An expectation value from energy bounds for an oscillator with a non-polynomial term on the line

(a) A particle on the line has H = −d²/dx² + V with V = x²/2 − 2/(1 + x²) − 1/(1 + x²)² (ħ²/2m = 1). E₀ is its lowest energy. Enclose ⟨1/(x² + 1)²⟩₀, the average in the eigenstate of energy E₀.
(b) As in (a), with V = x² − 2/(1 + x²) − 1/(1 + x²)².
(c) As in (a), with V = 4x² − 2/(1 + x²) − 1/(1 + x²)².

Bounds are rounded outwards (lower ones down, upper ones up). Gaps and percentages come from the rounded numbers as printed.

(a) The ground state has no node, so work among even states. Put y = 1/(1 + x²) ∈ (0, 1], so that y′ = −2xy², x² = 1/y − 1 and V = 1/(2y) − 1/2 − 2y − y².

If H + λO ≥ e, then E₀ + λ⟨O⟩₀ ≥ e. With an upper bound on E₀, each sign of λ bounds ⟨O⟩₀ from one side. Here O = y². Take ψ = (1 − y/2)φ with φ = y^(7/4), so that ψ′/φ = x(11y²/4 − 7y/2). Averaging over the normalized φ², ⟨yⁿ⁺¹⟩/⟨yⁿ⟩ = 2(n + 3)/(2n + 7), so ⟨1/y⟩ = 5/4, ⟨y⟩ = 6/7, ⟨y²⟩ = 16/21, ⟨y³⟩ = 160/231 and ⟨y⁴⟩ = 640/1001. Then
  norm = ⟨1 − y + y²/4⟩ = 1 − 6/7 + 4/21 = 1/3
  kinetic = ⟨49y/4 − 63y²/2 + 429y³/16 − 121y⁴/16⟩ = 21/2 − 24 + 130/7 − 440/91 = 43/182
  potential = ⟨1/(2y) − 1 − 11y/8 + 7y²/8 + y³/2 − y⁴/4⟩ = 5/8 − 1 − 33/28 + 2/3 + 80/231 − 160/1001 = −5609/8008
and E₀ ≤ (43/182 − 5609/8008)/(1/3) = −1593/1144 < −1.392. That decimal is used below.

For real W(x), integrating ‖ψ′ + Wψ‖² by parts gives H = A†A + U, with A = d/dx + W and U = V + W′ − W². As A†A ≥ 0, H ≥ inf U, and a number lies under U if the difference can be written with no negative term.

With λ = 2, V becomes 1/(2y) − 1/2 − 2y + y². For W = x(7/10 + 3y/20),
  W′ = 7/10 − 3y/20 + 3y²/10 and W² = 49/(100y) − 7/25 − 3y/16 − 9y²/400
  U = 1/(100y) + 12/25 − 157y/80 + 529y²/400
  y(U + 151/640) = 1/100 + 2291y/3200 − 157y²/80 + 529y³/400 = (y − 3/4)²(111/6400 + 529y/400) + (1/256)(y − 1/4)² ≥ 0
so H + 2O ≥ −151/640 > −0.236. Hence ⟨O⟩₀ ≥ (−151/640 + 1.392)/2 = 18497/32000 > 0.578.

With λ = −2, V becomes 1/(2y) − 1/2 − 2y − 3y². For W = x(2/3 + 3y/2),
  W′ = 2/3 − 3y/2 + 3y² and W² = 4/(9y) + 14/9 + y/4 − 9y²/4
  U = 1/(18y) − 25/18 − 15y/4 + 9y²/4
  y(U + 139/48) = 1/18 + 217y/144 − 15y²/4 + 9y³/4 = (9/4)y(y − 5/6)² + (1/18)(1 − y) ≥ 0
so H − 2O ≥ −139/48 > −2.896. Hence ⟨O⟩₀ ≤ (−139/48 + 1.392)/(−2) = 9023/12000 < 0.752.

So 0.578 ≤ ⟨1/(x² + 1)²⟩₀ ≤ 0.752, a gap of 61% of the observable's standard deviation (0.285). Numerically (uncertified) ⟨1/(x² + 1)²⟩₀ ≈ 0.6649. On the same scale the lower bound misses it by 30%, and the upper by 31%.

(b) Put y = 1/(1 + x²) ∈ (0, 1], so that y′ = −2xy², x² = 1/y − 1 and V = 1/y − 1 − 2y − y².

Take ψ = (1 − 3y/5)φ with φ = y², so that ψ′/φ = x(18y²/5 − 4y). Averaging over the normalized φ², ⟨yⁿ⁺¹⟩/⟨yⁿ⟩ = (2n + 7)/(2(n + 4)), so ⟨1/y⟩ = 6/5, ⟨y⟩ = 7/8, ⟨y²⟩ = 63/80, ⟨y³⟩ = 231/320 and ⟨y⁴⟩ = 429/640. Then
  norm = ⟨1 − 6y/5 + 9y²/25⟩ = 1 − 21/20 + 567/2000 = 467/2000
  kinetic = ⟨16y − 224y²/5 + 1044y³/25 − 324y⁴/25⟩ = 14 − 882/25 + 60291/2000 − 34749/4000 = 713/4000
  potential = ⟨1/y − 11/5 − 11y/25 + 26y²/25 + 12y³/25 − 9y⁴/25⟩ = 6/5 − 11/5 − 77/200 + 819/1000 + 693/2000 − 3861/16000 = −7373/16000
and E₀ ≤ (713/4000 − 7373/16000)/(467/2000) = −4521/3736 < −1.210. That decimal is used below.

With λ = 2, V becomes 1/y − 1 − 2y + y². For W = x(1 + 7y/24 − y²/5),
  W′ = 1 − 7y/24 + 71y²/60 − 4y³/5 and W² = 1/y − 5/12 − 2587y/2880 + 571y²/2880 + 47y³/300 − y⁴/25
  U = 5/12 − 4013y/2880 + 5717y²/2880 − 287y³/300 + y⁴/25
  U − 11/120 = (1 − y)[(y − 3/5)²(1303/1500 − y/25) + (307/25000 − 4177y/360000)] ≥ 0
so H + 2O ≥ 11/120 > 0.091. Hence ⟨O⟩₀ ≥ (11/120 + 1.21)/2 = 781/1200 > 0.650.

With λ = −2, V becomes 1/y − 1 − 2y − 3y². For W = x(1 + 23y/15 − y²/5),
  W′ = 1 − 23y/15 + 11y²/3 − 4y³/5 and W² = 1/y + 31/15 − 251y/225 − 577y²/225 + 49y³/75 − y⁴/25
  U = −31/15 − 544y/225 + 727y²/225 − 109y³/75 + y⁴/25
  U + 8/3 = (1 − y)[(y − 2/3)²(27/20 − y/25) + y²/100] ≥ 0
so H − 2O ≥ −8/3 > −2.667. Hence ⟨O⟩₀ ≤ (−8/3 + 1.21)/(−2) = 437/600 < 0.729.

So 0.650 ≤ ⟨1/(x² + 1)²⟩₀ ≤ 0.729, a gap of 29% of the observable's standard deviation (0.270). Numerically (uncertified) ⟨1/(x² + 1)²⟩₀ ≈ 0.6924. On the same scale the lower bound misses it by 16%, and the upper by 14%.

(c) Put y = 1/(1 + x²) ∈ (0, 1], so that y′ = −2xy², x² = 1/y − 1 and V = 4/y − 4 − 2y − y².

Take ψ = (1 − 2y/3)φ with φ = y^(11/4), so that ψ′/φ = x(5y² − 11y/2). Averaging over the normalized φ², ⟨yⁿ⁺¹⟩/⟨yⁿ⟩ = 2(n + 5)/(2n + 11), so ⟨1/y⟩ = 9/8, ⟨y⟩ = 10/11, ⟨y²⟩ = 120/143, ⟨y³⟩ = 112/143 and ⟨y⁴⟩ = 1792/2431. Then
  norm = ⟨1 − 4y/3 + 4y²/9⟩ = 1 − 40/33 + 160/429 = 23/143
  kinetic = ⟨121y/4 − 341y²/4 + 80y³ − 25y⁴⟩ = 55/2 − 930/13 + 8960/143 − 44800/2431 = 925/4862
  potential = ⟨4/y − 28/3 + 46y/9 − y²/9 + 4y³/9 − 4y⁴/9⟩ = 9/2 − 28/3 + 460/99 − 40/429 + 448/1287 − 7168/21879 = −3787/14586
and E₀ ≤ (925/4862 − 3787/14586)/(23/143) = −22/51 < −0.431.

With λ = 2, V becomes 4/y − 4 − 2y + y². For W = x(2 + y/20),
  W′ = 2 − y/20 + y²/10 and W² = 4/y − 19/5 − 79y/400 − y²/400
  U = 9/5 − 741y/400 + 441y²/400
  U − 51/50 = 39/50 − 741y/400 + 441y²/400 = (441/400)(y − 247/294)² + 143/78400 ≥ 0
so H + 2O ≥ 51/50 = 1.02. Hence ⟨O⟩₀ ≥ (51/50 + 22/51)/2 = 3701/5100 > 0.725.

With λ = −2, V becomes 4/y − 4 − 2y − 3y². For W = x(2 + y),
  W′ = 2 − y + 2y² and W² = 4/y − 3y − y²
  U = −2
so H − 2O ≥ −2. Hence ⟨O⟩₀ ≤ (−2 + 22/51)/(−2) = 40/51 < 0.785.

So 0.725 ≤ ⟨1/(x² + 1)²⟩₀ ≤ 0.785, a gap of 26% of the observable's standard deviation (0.228). Numerically (uncertified) ⟨1/(x² + 1)²⟩₀ ≈ 0.7631. On the same scale the lower bound misses it by 17%, and the upper by 9.6%.